Free energy of the Ising model with couplings of both signs in a field on the sodalite net with two types of bond

The infinite sodalite net has sites A to F in each cell (x,y,z). With a bare letter meaning cell 0, the bonds of type 1 are the translates of A–D(1,0,0), A–E(0,0,−1), B–D, B–F(0,0,−1), C–E and C–F(1,0,0); those of type 2 are the translates of A–B, A–C, B–C(0,1,0), D–E(0,1,0), D–F and E–F. Each site has a spin + or −, and δᵢⱼ is 1 for equal spins and 0 otherwise, while uᵢ is 1 for + and 0 for −. The Boltzmann weight has a factor (3/4)^δᵢⱼ for each bond of type 1, 4^δᵢⱼ for each bond of type 2 and (5/2)^uᵢ for each site. Up to a shift of the energy's zero, that is H = −ΣJσᵢσⱼ − hΣσᵢ with βJ₁ = −0.144, βJ₂ = 0.693 and βh = 0.458. Z sums these weights on a box of N sites with free boundaries. Bound p = lim (ln Z)/N, which is −βf per site.

Bounds are rounded outwards (lower ones down, upper ones up). Gaps and percentages come from the printed numbers.

Give the states +, − independent probabilities (16/17, 1/17) on every site. By Gibbs–Bogoliubov, p is at least any state's entropy plus its mean log weight, here 0.2237 + 0.8893 ln(3/4) + 0.8893 ln 4 + (16/17) ln(5/2), so p ≥ 2.0630.

Order the sites by z, then y, then x, then letter, and write the weight as a product of one factor W per site, which depends on that site and on a few earlier ones, its shield. Summing over the last site turns its W into a number R(shield), and so on backwards, so each site multiplies Z by between min R and max R. Moving a positive factor from some sites in one W to their translates in another leaves p unchanged, and can make R more even. Each site is numbered 0, and its shield 1, 2, … is the first k of its list, but always includes those before the semicolon, with which it interacts.
A: E(0,0,−1); B(0,−1,0), F(0,0,−1), D(0,−1,0), D(1,−1,0), A(−1,0,0), E(0,1,−1), C(−1,0,0), F(1,0,−1), F(0,1,−1)
B: A, F(0,0,−1); A(−1,0,0), E(0,1,−1), C(−1,0,0), D(0,−1,0), F(0,1,−1), B(−1,0,0), B(0,−1,0), E(0,2,−1)
C: A, B(0,−1,0); D(0,−1,0), D(1,−1,0), C(−1,0,0), B, B(1,−1,0), A(−1,0,0), F(1,0,−1), E(1,0,−1)
D: B, A(−1,0,0); C(−1,0,0), D(0,−1,0), C, B(−1,0,0), E(0,1,−1), F(0,1,−1), E(−1,1,−1), D(−1,0,0)
E: C, D(0,−1,0); D, C(−1,0,0), F(0,−1,0), E(0,−1,0), E(−1,0,0), F(0,−2,0), E(−1,−1,0), F(−1,0,0)
F: E, D, C(−1,0,0); F(0,−1,0), E(−1,0,0), E(0,−1,0), F(−1,0,0), B, F(−1,−1,0), B(−1,0,0)

With nothing moved, only the sites that interact with site 0 matter.
A: W = (3/4)^δ₀₁ · (5/2)^u₀, so R(+) = 15/8 + 1 = 23/8, R(−) = 5/2 + 3/4 = 13/4.
B: W = (3/4)^δ₀₂ · 4^δ₀₁ · (5/2)^u₀, so R(++) = 15/2 + 1 = 17/2, R(+−) = 10 + 3/4 = 43/4, R(−+) = 15/8 + 4 = 47/8, R(−−) = 5/2 + 3 = 11/2.
C: W = 4^(δ₀₁ + δ₀₂) · (5/2)^u₀, so R(++) = 40 + 1 = 41, R(+−) = R(−+) = 10 + 4 = 14, R(−−) = 5/2 + 16 = 37/2.
D: W = (3/4)^(δ₀₁ + δ₀₂) · (5/2)^u₀, so R(++) = 45/32 + 1 = 77/32, R(+−) = R(−+) = 15/8 + 3/4 = 21/8, R(−−) = 5/2 + 9/16 = 49/16.
E: W = (3/4)^δ₀₁ · 4^δ₀₂ · (5/2)^u₀, so R(++) = 15/2 + 1 = 17/2, R(+−) = 15/8 + 4 = 47/8, R(−+) = 10 + 3/4 = 43/4, R(−−) = 5/2 + 3 = 11/2.
F: W = (3/4)^δ₀₃ · 4^(δ₀₁ + δ₀₂) · (5/2)^u₀, so R(+++) = 30 + 1 = 31, R(++−) = 40 + 3/4 = 163/4, R(+−+) = R(−++) = 15/2 + 4 = 23/2, R(+−−) = R(−+−) = 10 + 3 = 13, R(−−+) = 15/8 + 16 = 143/8, R(−−−) = 5/2 + 12 = 29/2.
Hence 23/8 × 11/2 × 14 × 77/32 × 11/2 × 23/2 ≤ e^(6p) ≤ 13/4 × 43/4 × 41 × 49/16 × 43/4 × 163/4, and 1.737 ≤ p ≤ 2.412.

At k = 1, move factors from 1 of A to 0 of E; 1 of B to 0 of A; 1 of C to 0 of A; 2 of C to 0 of B; 2 of D to 0 of A; 1 of D to 0 of B; 2 of E to 0 of D; 2 of F to 0 of D and 1 of F to 0 of E.
A: W = (3/4)^δ₀₁ · (5/2)^u₀ · (5/4)^(−u₀ + u₁) · 2^u₀ · (3/2)^u₀, so R(+) = 45/8 + 5/4 = 55/8, R(−) = 6 + 3/4 = 27/4.
B: W = (3/4)^δ₀₂ · 4^δ₀₁ · (5/2)^u₀ · (1/2)^u₁ · (3/2)^u₀ · (4/5)^u₀, so R(++) = 9/2 + 1/2 = 5, R(+−) = 6 + 3/8 = 51/8, R(−+) = 9/4 + 4 = 25/4, R(−−) = 2×3 = 6.
C: W = 4^(δ₀₁ + δ₀₂) · (5/2)^u₀ · (2/3)^(u₁ + u₂), so R(++) = 160/9 + 4/9 = 164/9, R(+−) = R(−+) = 20/3 + 8/3 = 28/3, R(−−) = 5/2 + 16 = 37/2.
D: W = (3/4)^(δ₀₁ + δ₀₂) · (5/2)^u₀ · (5/4)^(u₁ + u₂) · 2^u₀ · (3/2)^u₀, so R(++) = 3375/512 + 25/16 = 4175/512, R(+−) = R(−+) = 225/32 + 15/16 = 255/32, R(−−) = 15/2 + 9/16 = 129/16.
E: W = (3/4)^δ₀₁ · 4^δ₀₂ · (5/2)^u₀ · (4/5)^u₀ · (1/2)^u₂ · (3/2)^u₀, so R(++) = 9/2 + 1/2 = 5, R(+−) = 9/4 + 4 = 25/4, R(−+) = 6 + 3/8 = 51/8, R(−−) = 2×3 = 6.
F: W = (3/4)^δ₀₃ · 4^(δ₀₁ + δ₀₂) · (5/2)^u₀ · (2/3)^(u₁ + u₂), so R(+++) = 40/3 + 4/9 = 124/9, R(++−) = 160/9 + 1/3 = 163/9, R(+−+) = R(−++) = 5 + 8/3 = 23/3, R(+−−) = R(−+−) = 20/3 + 2 = 26/3, R(−−+) = 15/8 + 16 = 143/8, R(−−−) = 5/2 + 12 = 29/2.
Hence 27/4 × 5 × 28/3 × 255/32 × 5 × 23/3 ≤ e^(6p) ≤ 55/8 × 51/8 × 37/2 × 4175/512 × 51/8 × 163/9, and 1.912 ≤ p ≤ 2.258.

Next, arbitrary moved factors are optimized for each side separately, the lower one by a local search. The upper bound is then the Markov entropy decomposition, which replaces the entropy per site by that of a site given its shield. Gaps are relative to Δ = p − 1.7006, the gain over uniformly random states, which is 0.405 at the midpoint of the best bounds.
k | shield states | p ≥ | p ≤ | gap/Δ | time
1 | 26 | 2.083 | 2.180 | 24% | 0.2 s
2 | 28 | 2.089 | 2.147 | 14% | 0.3 s
3 | 48 | 2.095 | 2.129 | 8.4% | 0.2 s
4 | 96 | 2.0996 | 2.1085 | 2.2% | 0.3 s
6 | 384 | 2.1033 | 2.1073 | 0.99% | 0.6 s
8 | 1,536 | 2.1049 | 2.1067 | 0.44% | 3 s
10 | 6,144 | 2.1053 | 2.1065 | 0.30% | 18 s

The Bethe approximation, 2.1052, lies 0.025% of Δ below the best lower bound. At k = 6, the upper bound is 2.412 with nothing moved, 2.1794 with one-site factors, 2.1076 with pairs and 2.1073 with triples, as with all factors.

The local distribution that attains the k = 10 upper bound has, uncertified, ⟨δᵢⱼ⟩ = 0.712 on type 1, ⟨δᵢⱼ⟩ = 0.870 on type 2 and ⟨uᵢ⟩ = 0.844, against 0.889, 0.889 and 0.941 in the product state. With the weight (5/2)^(uᵢ) changed to w^(uᵢ), w = 25/11 gives p ≤ 2.0275 and w = 11/4 gives p ≤ 2.1882. As p is convex in ln w, with slope ⟨uᵢ⟩, chords to p ≥ 2.1053 prove 0.816 ≤ ⟨uᵢ⟩ ≤ 0.870, averaged over sites.